Is there a complete gap above band 3 of a hexagonal lattice with plane group p3?

An atom in the infinite continuum has H = −∇² + V with

V = −2 [cos x + cos y + cos(x − y)] + 2 [sin(3x − y) − sin(2x − 3y) − sin(x + 2y)].

The coordinates are the phases bᵢ·r of the cell's reciprocal basis, so ∇² = ∂x² + ∂x∂y + ∂y², with energies in units of ħ²b₁²/2m. Reciprocal vectors G = (h, j) have integer entries, and |G|² = h² + hj + j². Bound Δ = min E₄(k) − max E₃(k), over the whole Brillouin zone of the primitive cell.

Bounds are rounded outwards (lower ones down, upper ones up), and squared distances are rounded up. Percentages and bounds on Δ come from the printed numbers, unless marked “before rounding” or “by slope”.

Term by term V ≥ −(2×3 + 2×3) = −12, and subdividing the cell proves V ≥ v = −8.32. Treated as separate oscillators (uncertified), the wells give no gap above band 3, to the digits shown.

well at (in units of π) | per primitive cell | V | curvatures κ | quanta √(2κ) | lowest level
(0.42, 0.08) | 3 | −8.31 | 14.8, 22.6 | 5.44, 6.72 | −2.23
(0, 0) | 1 | −6.00 | 3.00, 3.00 | 2.45, 2.45 | −3.55
(0.18, 1.26) | 3 | −3.48 | 16.6, 17.6 | 5.76, 5.93 | 2.37
(4/3, 2/3) | 1 | −2.20 | 16.7, 16.7 | 5.78, 5.78 | 3.58

Symmetry and time reversal leave 1/6 of the zone, a triangle with corners Γ = (0, 0), K′ = (2/3, −1/3) and K = (1/3, 1/3), where |k|² ≤ 1/3. Plane waves up to a cutoff give upper bounds. On the rest H(k) ≥ d(G) = (|G| − |k|max)² − 8.32. If every d exceeds −0.7, subtracting Σ V|G⟩⟨G|V/(d + 0.7) over them (Schur) gives a lower matrix, whose levels below −0.7 are lower bounds at every k. Where a coarse search puts the edges, the two matrices give:

G² up to | waves | least d | E₃ at Γ | E₄ at Γ
3 | 13 | (√4 − 0.577)² − 8.32 ≈ −6.3 | ≤ −1.12, no lower bound | ≤ 1.10, no lower bound
4 | 19 | (√7 − 0.577)² − 8.32 ≈ −4.0 | ≤ −2.15, no lower bound | ≤ 0.67, no lower bound
13 | 55 | (√16 − 0.577)² − 8.32 ≈ 3.4 | [−3.13, −2.83] | [−0.89, −0.69]
27 | 97 | (√28 − 0.577)² − 8.32 ≈ 13.9 | [−2.9192, −2.9110] | [−0.784, −0.761]
49 | 187 | (√52 − 0.577)² − 8.32 ≈ 35.7 | [−2.91529, −2.91523] | [−0.77288, −0.77281]

With 187 waves, the symmetry points and corners show that Δ ≤ −0.77 + 2.92 = 2.15:

k | levels for V = 0 | lower bands, roughly | E₃ | E₄
Γ | 0, 1 (×6) | −4.2, −2.9 | [−2.92, −2.91] | [−0.78, −0.77]
M = (1/2, 0) | 1/4 (×2), 3/4 (×2) | −4.2, −2.9 | [−2.92, −2.91] | [−0.77, −0.75]
K′ | 1/3 (×3), 4/3 (×3) | −4.2, −2.9 | [−2.92, −2.91] | [−0.76, −0.75]

In between, use that H(k) − |k|² is affine in k. Cut the domain into six cells and freeze the three lowest states of each centre. Their top Ritz value is at least E₃ and convex in k, so the corners prove E₃ ≤ −2.86:

corners | top Ritz value there
Γ, (1/3, −1/6), (1/6, 1/6) | −2.86, −2.86, −2.86
(1/6, 1/6), (1/3, −1/6), (1/3, 1/12) | −2.88, −2.86, −2.90
(1/6, 1/6), (1/3, 1/12), K | −2.88, −2.89, −2.86
(1/3, −1/6), (1/2, 0), (1/3, 1/12) | −2.86, −2.88, −2.89
(1/3, −1/6), K′, (1/2, 0) | −2.86, −2.86, −2.86
(1/3, 1/12), (1/2, 0), K | −2.90, −2.88, −2.86

For E₄, cut the domain afresh, and in each cell add to the lower matrix a large multiple of the projector on the centre's three lowest states. That has rank three, so the least eigenvalue μ is still at most E₄. For any point c, μ − |k − c|² is concave in k, so its least value at the corners bounds the whole cell. With rounded entries this gives E₄ ≥ −0.84:

corners | μ there | c | squared distance to c | least difference
Γ, (1/3, −1/6), (1/6, 1/6) | −0.81, −0.80, −0.80 | (0.15, 0) | 0.03, 0.04, 0.04 | −0.84
(1/6, 1/6), (1/3, −1/6), (1/3, 1/12) | −0.79, −0.80, −0.78 | (0.26, −0.02) | 0.03, 0.02, 0.03 | −0.82
(1/6, 1/6), (1/3, 1/12), K | −0.79, −0.78, −0.79 | (0.25, 0.25) | 0.03, 0.03, 0.03 | −0.82
(1/3, −1/6), (1/2, 0), (1/3, 1/12) | −0.80, −0.78, −0.78 | (0.4, −0.1) | 0.02, 0.03, 0.03 | −0.82
(1/3, −1/6), K′, (1/2, 0) | −0.80, −0.79, −0.79 | (0.48, −0.17) | 0.03, 0.04, 0.04 | −0.83
(1/3, 1/12), (1/2, 0), K | −0.78, −0.78, −0.79 | (0.41, 0.19) | 0.03, 0.03, 0.02 | −0.81

Conversely, E₃ ≥ −2.91529 at Γ and E₄ ≤ −0.77281 there too, so Δ ≤ 2.14248. The slack is the distance to that, as a share of its size. Now bisect the worst cell repeatedly, each half keeping its parent's bound if that is better. Here the corner values and distances aren't rounded. For comparison, the last column uses only that √(E + 8.32) has slope at most 1 in k, with at least as many cells.

cells | max E₃ ≤ | min E₄ ≥ | Δ ≥ | slack | time | Δ ≥, by slope
1 + 1 | −2.72 | −0.99 | 1.73 | 19% | 52 ms | −1.24
6 + 6 | −2.86 | −0.83 | 2.03 | 5.2% | 0.4 s | 0.39
24 + 24 | −2.902 | −0.786 | 2.116 | 1.2% | 1.7 s | 1.26
100 + 100 | −2.9120 | −0.7730 | 2.1390 | 0.16% | 7.3 s | 1.70
400 + 100 | −2.91448 | −0.77298 | 2.14150 | 0.046% | 13 s | 1.92
1600 + 100 | −2.91514 | −0.77298 | 2.14216 | 0.015% | 35 s | 2.03

So 2.14216 ≤ Δ ≤ 2.14248, and the gap is complete. Before rounding, the cutoff's uncertainty in the two levels behind the upper bound makes up 36% of this interval. Discarding the cells whose bounds rule them out puts the minimum within 0.22 of Γ, up to symmetry.

The same proof at other depths gives:

V scaled by | max E₃ | min E₄ | Δ
0.25 | [0.52, 0.53] | [0.75, 0.76] | [0.22, 0.24]
0.5 | [−0.40, −0.38] | [0.68, 0.69] | [1.06, 1.09]
0.75 | [−1.59, −1.57] | [0.22, 0.23] | [1.79, 1.82]
1 | [−2.91529, −2.91514] | [−0.77298, −0.77281] | [2.14216, 2.14248]